Infinite repulsion and resonating singlets on a graph of seven sites and eleven bonds

N electrons, at most one to a site, have the one-particle Hamiltonian T for each spin. Enclose the lowest eigenvalue E₀ for
  (a) T = (−2c₁†c₂ − c₁†c₃ − c₁†c₄ − 2c₂†c₃ − 2c₂†c₄ − 5c₃†c₄ − 2c₃†c₅ − 2c₄†c₅ − c₅†c₆ − c₅†c₇ − c₆†c₇ + h.c.) − 5c₂†c₂ − 8c₃†c₃ − 7c₄†c₄ − 2c₅†c₅ + c₇†c₇; N = 6
  (b) T = (−c₁†c₂ − c₁†c₃ − c₁†c₄ − c₂†c₃ − c₂†c₄ − 2c₃†c₄ − c₃†c₅ − c₄†c₅ − c₅†c₆ − c₅†c₇ − c₆†c₇ + h.c.) − c₂†c₂ − c₃†c₃ − 2c₄†c₄ − 2c₅†c₅ + c₆†c₆; N = 6
  (c) T = (c₁†c₂ − 2c₁†c₃ − c₁†c₄ + 2c₂†c₃ + c₂†c₄ − 3c₃†c₄ − c₃†c₅ − c₄†c₅ − 2c₅†c₆ − 2c₅†c₇ − 4c₆†c₇ + h.c.) − 8c₃†c₃ − 2c₄†c₄ − 2c₅†c₅ − 6c₆†c₆ − 6c₇†c₇; N = 6
  (d) T = (−2c₁†c₂ − 2c₁†c₃ − c₁†c₄ − 4c₂†c₃ − 2c₂†c₄ − 6c₃†c₄ − 2c₃†c₅ − 2c₄†c₅ − c₅†c₆ − 2c₅†c₇ − 2c₆†c₇ + h.c.) + c₁†c₁ − 6c₂†c₂ − 14c₃†c₃ − 9c₄†c₄ − 3c₅†c₅ + c₆†c₆ − 6c₇†c₇; N = 6

Bounds are rounded outwards (lower ones down, upper ones up). Percentages come from the rounded numbers as printed.

(a) Let P remove double occupancy, so that the Hamiltonian is H = PTP, summed over spins. For b = Σ vᵢcᵢ, the positive operator bPb†, summed over spins, acts as 2Σ vᵢ²(1 − nᵢ) minus the cross terms of b†b (Brandt and Giesekus). With b = c₁ + 2c₂ + c₃ + c₄, 2c₃ + 2c₄ + c₅, c₅ + c₆ + c₇, the vᵢ² add to (1, 4, 5, 5, 2, 1, 1), and
  H = Σ bPb† − 38 + 2n₁ + 3n₂ + 2n₃ + 3n₄ + 2n₅ + 2n₆ + 3n₇.
Filling the six sites with the smallest coefficients gives E₀ ≥ −38 + 14 = −24.

Apply every b† of both spins to the vacuum, and then P. Each Pb† annihilates the result, since Pb†P = Pb† and b†² = 0. Up to a common factor, each b†↑b†↓ places one singlet (i,j) = (c†ᵢ↑c†ⱼ↓ + c†ⱼ↑c†ᵢ↓)/√2 with amplitude vᵢvⱼ. Two coverings of the same sites form loops together, and overlap by (−½)^(N/2 − loops). Each row collects the coverings with the same empty sites:
empty sites | state | squared norm
1 | 4(2,3)(4,5)(6,7) + 4(2,4)(3,5)(6,7) | 16 + 16 − 16 = 16
2 | 2(1,3)(4,5)(6,7) + 2(1,4)(3,5)(6,7) | 4 + 4 − 4 = 4
3 | 4(1,2)(4,5)(6,7) | 16
4 | 4(1,2)(3,5)(6,7) | 16
5 | 8(1,2)(3,4)(6,7) | 64
6 | 8(1,2)(3,4)(5,7) | 64
7 | 8(1,2)(3,4)(5,6) | 64
The squares vanish on this state. Its energy is the rest of H with every nᵢ = 1, less the empty sites' coefficients averaged by these norms: ⟨H⟩ = −21 − (160·2 + 84·3)/244 = −1424/61 ≤ −23.3442.

Hence −24 ≤ E₀ ≤ −23.3442, a gap of 49% of the trial energy's depth below the best single configuration (at −22). Numerically (uncertified) E₀ ≈ −23.4156, so the lower bound has 89% of the slack.

(b) With b = c₁ + c₂ + c₃ + c₄, c₃ + c₄ + c₅, c₅ + c₆ + c₇, the vᵢ² add to (1, 1, 2, 2, 2, 1, 1), and
  H = Σ bPb† − 20 + 2n₁ + n₂ + 3n₃ + 2n₄ + 2n₅ + 3n₆ + 2n₇.
Filling the six sites with the smallest coefficients gives E₀ ≥ −20 + 12 = −8.

The projected product has the parts
empty sites | state | squared norm
1 | (2,3)(4,5)(6,7) + (2,4)(3,5)(6,7) | 1 + 1 − 1 = 1
2 | (1,3)(4,5)(6,7) + (1,4)(3,5)(6,7) | 1 + 1 − 1 = 1
3 | (1,2)(4,5)(6,7) | 1
4 | (1,2)(3,5)(6,7) | 1
5 | (1,2)(3,4)(6,7) | 1
6 | (1,2)(3,4)(5,7) | 1
7 | (1,2)(3,4)(5,6) | 1
So ⟨H⟩ = −5 − (4·2 + 1 + 2·3)/7 = −50/7 ≤ −7.1428.

Hence −8 ≤ E₀ ≤ −7.1428, a gap of 75% of the trial energy's depth below the best single configuration (at −6). Numerically E₀ ≈ −7.3379, so the lower bound has 77% of the slack.

(c) With b = c₁ − c₂ + 2c₃ + c₄, c₃ + c₄ + c₅, c₅ + 2c₆ + 2c₇, the vᵢ² add to (1, 1, 5, 2, 2, 4, 4), and
  H = Σ bPb† − 38 + 2n₁ + 2n₂ + 2n₃ + 2n₄ + 2n₅ + 2n₆ + 2n₇.
Filling the six sites with the smallest coefficients gives E₀ ≥ −38 + 12 = −26.

The projected product has the parts
empty sites | state | squared norm
1 | −8(2,3)(4,5)(6,7) − 4(2,4)(3,5)(6,7) | 64 + 16 − 32 = 48
2 | 8(1,3)(4,5)(6,7) + 4(1,4)(3,5)(6,7) | 64 + 16 − 32 = 48
3 | −4(1,2)(4,5)(6,7) | 16
4 | −4(1,2)(3,5)(6,7) | 16
5 | −4(1,2)(3,4)(6,7) | 16
6 | −2(1,2)(3,4)(5,7) | 4
7 | −2(1,2)(3,4)(5,6) | 4
This state is not zero, the squares vanish on it, and it leaves only the costliest sites empty. The bounds meet, so E₀ = −26.

(d) With b = c₁ + 2c₂ + 2c₃ + c₄, 2c₃ + 2c₄ + c₅, c₅ + c₆ + 2c₇, the vᵢ² add to (1, 4, 8, 5, 2, 1, 4), and
  H = Σ bPb† − 50 + 3n₁ + 2n₂ + 2n₃ + n₄ + n₅ + 3n₆ + 2n₇.
Filling the six sites with the smallest coefficients gives E₀ ≥ −50 + 11 = −39.

The projected product has the parts
empty sites | state | squared norm
1 | 16(2,3)(4,5)(6,7) + 8(2,4)(3,5)(6,7) | 256 + 64 − 128 = 192
2 | 8(1,3)(4,5)(6,7) + 4(1,4)(3,5)(6,7) | 64 + 16 − 32 = 48
3 | 8(1,2)(4,5)(6,7) | 64
4 | 8(1,2)(3,5)(6,7) | 64
5 | 16(1,2)(3,4)(6,7) | 256
6 | 16(1,2)(3,4)(5,7) | 256
7 | 8(1,2)(3,4)(5,6) | 64
So ⟨H⟩ = −36 − (448·3 + 176·2 + 320)/944 = −2250/59 ≤ −38.1355.

Hence −39 ≤ E₀ ≤ −38.1355, a gap of 76% of the trial energy's depth below the best single configuration (at −37). Numerically E₀ ≈ −38.3890, so the lower bound has 71% of the slack.